Weighted clusters for the spin-1 Heisenberg model on the frustrated bilayer breathing kagome lattice, J = (0.6, 1, 0.5, 0.3, 0.5)

Spins 1 sit on the infinite frustrated bilayer breathing kagome lattice. Its 2D cell has six sites (A1 to A6), and A4(0,−1) is A4 shifted by (0,−1) cells. Each cell's 27 bonds form five symmetry classes:
class 1, J₁ = 0.6: A1–A4, A1–A5, A2–A3, A2–A6, A3–A6, A4–A5 (in a layer, making triangles)
class 2, J₂ = 1: A1–A4(0,−1), A1–A5(1,−1), A2–A3(0,−1), A2–A6(1,−1), A3–A6(1,0), A4–A5(1,0) (in a layer, making triangles)
class 3, J₃ = 0.5: A1–A2, A3–A4, A5–A6 (rungs, making dimers)
class 4, J₄ = 0.3: A1–A3, A1–A6, A2–A4, A2–A5, A3–A5, A4–A6 (diagonals between the layers, making hexagons)
class 5, J₅ = 0.5: A1–A3(0,−1), A1–A6(1,−1), A2–A4(0,−1), A2–A5(1,−1), A3–A5(1,0), A4–A6(1,0) (diagonals between the layers, making hexagons)
H = Σ J Sᵢ·Sⱼ counts each bond once, with ħ = 1. Bound the ground-state energy per site, e.

Bounds are rounded outwards (lower ones down, upper ones up). Unless stated otherwise, gaps and percentages come from the printed numbers.

Let c₁, c₂, c₃, c₄, c₅ be the means of ⟨S·S⟩ over each class. Then e = 0.6 c₁ + c₂ + 0.25 c₃ + 0.3 c₄ + 0.5 c₅. Adding angular momenta shows −c₃ ≥ −1 on a bond, 3c₂ ≥ −3 on a triangle (A1, A4(0,−1), A5(1,−1)), 3c₁ ≥ −3 on a triangle (A1, A4, A5), 6c₂ + 3c₃ + 6c₅ ≥ −6 on a 6-site simplex (A1, A2, A3(0,−1), A4(0,−1), A5(1,−1), A6(1,−1)) and 6c₁ + 3c₃ + 6c₄ ≥ −6 on a 6-site simplex (A1, A2, A3, A4, A5, A6). Multiplying by 0.15, 1/6, 0.1, 1/12 and 0.05 and summing gives e ≥ −1.7500.

Any state bounds e from above. These repeat a unit along the given cell vectors, perhaps with commuting or disjoint gates on top, so that interval arithmetic can evaluate them on the infinite lattice.
optimized unit | repeated by | e ≤
six unentangled spins | (1,0) (0,1) | −0.95 + 10⁻⁶
six spins with 27 commuting gates exp(−iθSᶻSᶻ), one a bond, in local axes | (1,0) (0,1) | −1.1491
two 6-site clusters | (1,0) (1,−2) | −1.1269
one 6-site cluster joined by two 3-site gates | (1,0) (0,1) | −1.1971

For Anderson's cluster bound, spread one cell's total couplings, 3.6 for c₁, 6 for c₂, 1.5 for c₃, 1.8 for c₄ and 3 for c₅, over the matching terms in a cluster, to make an operator W. Averaged over its symmetry copies, ⟨W⟩ = 6e in the ground state, so e ≥ λ/6 for its lowest eigenvalue λ. The weights can be tuned, and other terms added with weights that cancel over equivalent places, since neither changes that average. These are five of 38 clusters tried with tuned weights, each the best trade-off of bound and simplicity in its size range, except IV, picked as a weaker contrast:
I, a triangle with two of its eleven neighbours: A1, A2, A3(0,−1), A6(1,−1), A6
II, A1 with five of its nine neighbours: A1, A2, A4(0,−1), A5(1,−1), A4, A5
III, A1 with seven of its nine neighbours: A1, A2, A4(0,−1), A5(1,−1), A3(0,−1), A6(1,−1), A4, A5
IV, a tetrahedron with four of its ten neighbours: A1, A2, A3(0,−1), A4(0,−1), A5, A6, A5(0,−1), A6(0,−1)
V, a tetrahedron with two of its ten neighbours and four further sites: A1, A2, A3, A4, A5, A6, A3(−1,0), A4(−1,0), A1(−1,1), A2(−1,1)

The table has certified lower bounds on e, with the number of free weights in brackets. The gap is from a row's best bound to the best trial state's energy, relative to that energy's magnitude, 1.1971.
cluster | sites | bonds by class | equal weights | tuned weights | added pair terms | added four-site terms | gap | seconds
I | 5 | 1+3+1+1+2 | −2.3287 | −2.3113 (3) | −2.2078 (6) | −2.2078 (7) | 84% | 0.1
II | 6 | 3+3+1+2+2 | −1.6845 | −1.6727 (2) | −1.6365 (4) | none free | 37% | 0.2
III | 8 | 3+6+3+2+6 | −1.5345 | −1.4894 (7) | −1.4490 (14) | −1.4357 (31) | 20% | 2
IV | 8 | 4+2+4+4+2 | −2.8416 | −2.8383 (1) | −2.8382 (2) | none free | 137% | 0.5
V | 10 | 6+6+5+6+6 | −1.4455 | −1.3858 (6) | −1.3645 (12) | not run | 14% | 11
On V, tuned weights close 24% of the gap from −1.4455 and added pair terms 8.6%. The 6 sites of II beat the 8 of IV by 1.2017.

Number the sites of V from 1 to 10. Each row's terms share its weight evenly.
for | terms | equal weight | mean in a ground state of that W | tuned weight
c₁ | 1–4, 2–3 | 1.2 | −1.500 | 0.71
c₁ | 1–5, 2–6, 3–6, 4–5 | 2.4 | −0.316 | 2.89
c₂ | 5–8, 5–9, 6–7, 6–10 | 4 | −0.833 | 4.63
c₂ | 7–10, 8–9 | 2 | −0.934 | 1.37
c₃ | 1–2, 3–4 | 0.6 | 0.000 | 0.49
c₃ | 5–6 | 0.3 | 0.796 | 0.32
c₃ | 7–8, 9–10 | 0.6 | 0.709 | 0.69
c₄ | 1–3, 2–4 | 0.6 | 0.000 | 0.55
c₄ | 1–6, 2–5, 3–5, 4–6 | 1.2 | −0.239 | 1.25
c₅ | 5–7, 5–10, 6–8, 6–9 | 2 | −0.461 | 2.07
c₅ | 7–9, 8–10 | 1 | −0.370 | 0.93
Equal weights let c₁ be −1.500 on 1–4 but −0.316 on the equivalent 1–5. Tuning gives these two terms the weights 0.36 and 0.72, and both means become −0.697 in a mixture of the tuned W's lowest states. For total Sᶻ = 0, 1, 2, 3, 4, W's lowest levels are −8.3149, −8.3149, −8.3149, −8.3132, −8.3096, and no other sector goes below the least of them. With these rounded weights, interval Cholesky factorization proves W ≥ −8.3150, so e ≥ −1.3859. The table's −1.3858 comes from a separate certificate, with the weights tuned to seven decimals.

That optimum still tells apart operators that the lattice makes equivalent. Added terms equalize the sets (a) and (b) in turn, each the best of up to four tried, using two of the six further free weights.
set | added terms | mean just before its turn | weight
(a) | (S·S)² on 5–8, 5–9, 6–7, 6–10 | 1.468 | 0.55
(a) | (S·S)² on 7–10, 8–9 | 1.158 | −0.55
(b) | (S·S)² on 1–4, 2–3 | 1.161 | −0.2
(b) | (S·S)² on 1–5, 2–6, 3–6, 4–5 | 1.571 | 0.2
The eleven earlier weights are now 0.77, 2.83, 4.61, 1.39, 0.31, 0.82, 0.37, 0.31, 1.49, 2.6, 0.4. With this rounding, W ≥ −8.1906, so e ≥ −1.3651, a gain of 0.0208. With unrounded weights, the two steps bring 71% and 29% of the gain. The table's −1.3645 comes from a separate certificate, with all twelve free weights tuned to seven decimals.

The best lower bound is the table's entry for V with added pair terms, whose certificate isn't printed. So −1.3645 ≤ e ≤ −1.1971, which is 0.2471 to 0.4145 below the unentangled state's −0.95.
uncertified mean | optimum of cluster V | best trial state | difference × coefficient in e
c₁ | −0.6602 | −0.5685 | 0.0550
c₂ | −0.7765 | −0.7204 | 0.0561
c₃ | 0.8093 | 0.8230 | 0.0034
c₄ | −0.4768 | −0.3655 | 0.0334
c₅ | −0.5023 | −0.4636 | 0.0194
The last column adds up to 0.1673, which differs from cluster V's gap of 0.1674 owing to rounding.

Retuning cluster III, without added terms, at other values of J₄ gives these bounds, beside some of its uncertified means:
J₄ | e ≥ | c₄
−0.3 | −1.4380 | 0.53
−0.1 | −1.3404 | 0.42
0.1 | −1.3518 | −0.63
0.5 | −1.6360 | −0.75
0.7 | −1.7869 | −0.76
1.1 | −2.1037 | −0.84
Used as a trial state at another J₄, the original ground state has energy e + (c₄)(J₄ − 0.3), which can't be below that row's bound. Since e ≤ −1.1971, J₄ = 1.1 gives c₄ ≥ (−2.1037 + 1.1971)/0.8 ≥ −1.134 and J₄ = −0.1 gives c₄ ≤ (−1.3404 + 1.1971)/(−0.4) ≤ 0.359.